Moment hierarchy for a Kitaev–Heisenberg-type model on a three-coordinated cubic net, K = (1, 1, 1), J = −0.2

Spins 1/2 with Pauli matrices σ = (X, Y, Z) sit on an infinite three-coordinated cubic net. Its 3D cell has twelve sites (A1 to A12), and A8(0,0,1) is A8 shifted by (0,0,1) cells. Each cell's 18 bonds form three symmetry classes:
class 1, K₁ = 1: x-bonds A1–A3, A7–A8(0,0,1), A10–A12(−1,0,−1); y-bonds A2–A6(0,−1,0), A4–A5, A9–A11(−1,−1,0) (making dimers)
class 2, K₂ = 1: x-bonds A2–A9, A4–A11, A5–A6; y-bonds A1–A7, A3–A12, A8–A10 (making dimers)
class 3, K₃ = 1: z-bonds A1–A2, A3–A4, A5–A8, A6–A10, A7–A9, A11–A12 (making dimers)
H = Σ K σᵞᵢσᵞⱼ + J Σ σᵢ·σⱼ counts each bond once, with J = −0.2. Here γ is the bond's own axis. Bound the ground-state energy per site, e.

Bounds and proved ranges are rounded outwards (lower ends down, upper ends up). Gaps and percentages come from the printed numbers.

Let k₁, k₂, k₃ be the means of ⟨σᵞσᵞ⟩ over each class and c₁, c₂, c₃ those of ⟨σ·σ⟩ over each class. Then e = 0.5 k₁ + 0.5 k₂ + 0.5 k₃ − 0.1 c₁ − 0.1 c₂ − 0.1 c₃. A symmetry that permutes the bonds' axes permutes X, Y and Z with them, by a rotation that includes time reversal if the permutation is odd. One bond is diagonal in Bell states, with levels −0.4, −1.2, 0.8, 0.8. Term by term, e ≥ −(3/2) × 1.2 = −1.8000.

Any state bounds e from above. These repeat a unit along the given cell vectors, perhaps with commuting or disjoint gates on top, so that interval arithmetic can evaluate them on the infinite lattice.
optimized unit | repeated by | e ≤
twelve unentangled spins | (1,0,0) (0,1,0) (0,0,1) | −0.6 + 10⁻⁶
twelve spins with 18 commuting gates exp(−iθSᶻSᶻ), one a bond, in local axes | (1,0,0) (0,1,0) (0,0,1) | −0.8367
one 16-site and one 8-site cluster | (1,1,0) (1,0,1) (0,1,1) | −0.7970
one 12-site cluster joined by three 4-site gates | (1,0,0) (0,1,0) (0,0,1) | −0.8627

The matrix ⟨P†Q⟩ over any list of operators is positive semidefinite in every state. A ground state averaged over symmetries keeps its energy, so entries can be equated under translations and 12 point operations, and many vanish or coincide by spin symmetries and time reversal. Optimizing over the remaining entries, or moments, is a semidefinite program, whose dual certificate is verified in interval arithmetic. The list is centred on A1, with 1 included, and reach is the sum of an operator's sites' distances from the centre, in bonds. For example, with A1, A3, A7, A2 as sites 0 to 3, the matrix's real part includes
P \ Q | X₀ | X₁ | X₂ | iZ₀Y₂ | iZ₀Y₃
X₀ | 1 | k₁ | ⟨X₀X₂⟩ | k₂ | ⟨Y₀Y₃⟩
X₁ | k₁ | 1 | ⟨X₁X₂⟩ | 0 | 0
X₂ | ⟨X₀X₂⟩ | ⟨X₁X₂⟩ | 1 | −⟨Z₀Z₂⟩ | 0
iZ₀Y₂ | k₂ | 0 | −⟨Z₀Z₂⟩ | 1 | ⟨Y₂Y₃⟩
iZ₀Y₃ | ⟨Y₀Y₃⟩ | 0 | 0 | ⟨Y₂Y₃⟩ | 1

rung | operators added (how many) | moments | e ≥ | relative gap to −0.8627 | seconds
1 | X, Y, Z to reach 1 (12); H's own bond strings to reach 1 (9) | 16 | −1.0113 | 17% | <0.1
2 | X, Y, Z to reach 3 (51); H's own bond strings to reach 3 (27) | 278 | −1.0094 | 17% | <0.1
3 | other Pauli strings on bonds to reach 3 (54) | 453 | −0.9457 | 9.6% | <0.1
4 | products of spins two steps apart to reach 2 (72) | 999 | −0.9313 | 8.0% | 0.4
5 | three-spin products to reach 2 (81) | 1146 | −0.9208 | 6.7% | 0.6
6 | H's own bond strings to reach 5 (54); other Pauli strings on bonds to reach 5 (108); three-spin products to reach 4 (270) | 3670 | −0.9021 | 4.6% | 13
Three-spin products live on connected triples.

Starting from rung 5's −0.9208, each group of operators is either dropped or extended by one shell, and the extensions' gains were used to choose rung 6:
operators | e ≥ if dropped | next reach (how many) | moments | e ≥ if extended
X, Y, Z | −0.9440 | 4 (90) | 2116 | −0.9177
H's own bond strings | −0.9213 | 5 (54) | 1791 | −0.9176
other Pauli strings on bonds | −0.9438 | 5 (108) | 2008 | −0.9089
products of spins two steps apart | −0.9292 | 4 (180) | 3072 | −0.9175
three-spin products | −0.9313 | 3 (243) | 1734 | −0.9074
Dropping X, Y, Z costs most, 0.0232 or 40% of that rung's gap. Of the extensions that were run, that of three-spin products gains most, 0.0134 or 23% of that rung's gap.

Rung 6 raises the −1.8000 found by hand to −0.9021, with a separate certificate that isn't printed. So −0.9021 ≤ e ≤ −0.8627, which is 0.2627 to 0.3021 below the unentangled state's −0.6. Diagonalizing 12 sites with periods (1,0,0) (0,1,0) (0,0,1) gives an uncertified −0.8733. Minimizing and maximizing a mean under rung 5 and e ≤ −0.8627 bounds it too.
symmetry-averaged mean | rung 6, uncertified | best trial state | proved range
k₁ | −0.518 | −0.406 | −0.819 to −0.204
k₂ | −0.486 | −0.439 | −0.806 to −0.151
k₃ | −0.573 | −0.643 | not run
c₁ | 0.660 | 0.695 | not run
c₂ | 0.532 | 0.699 | not run
c₃ | −0.061 | −0.204 | −0.854 to 0.724

At other values of J, rung 5 and a state with commuting gates, its repeating unit and angles chosen afresh for each row, give these bounds, beside some of the rung's uncertified means:
J | e ≥ | e ≤ | relative gap | c₁ | c₂ | c₃
−0.8 | −1.3547 | −1.2489 | 8.5% | 0.69 | 0.69 | 0.29
−0.6 | −1.1937 | −1.1078 | 7.8% | 0.71 | 0.64 | 0.19
−0.4 | −1.0480 | −0.9695 | 8.1% | 0.71 | 0.58 | 0.08
0 | −0.8661 | −0.7204 | 20% | −0.58 | −0.58 | −0.58
0.2 | −1.2756 | −1.1212 | 14% | −1.49 | −1.62 | −1.51
0.6 | −2.2097 | −1.9449 | 14% | −1.49 | −1.61 | −1.59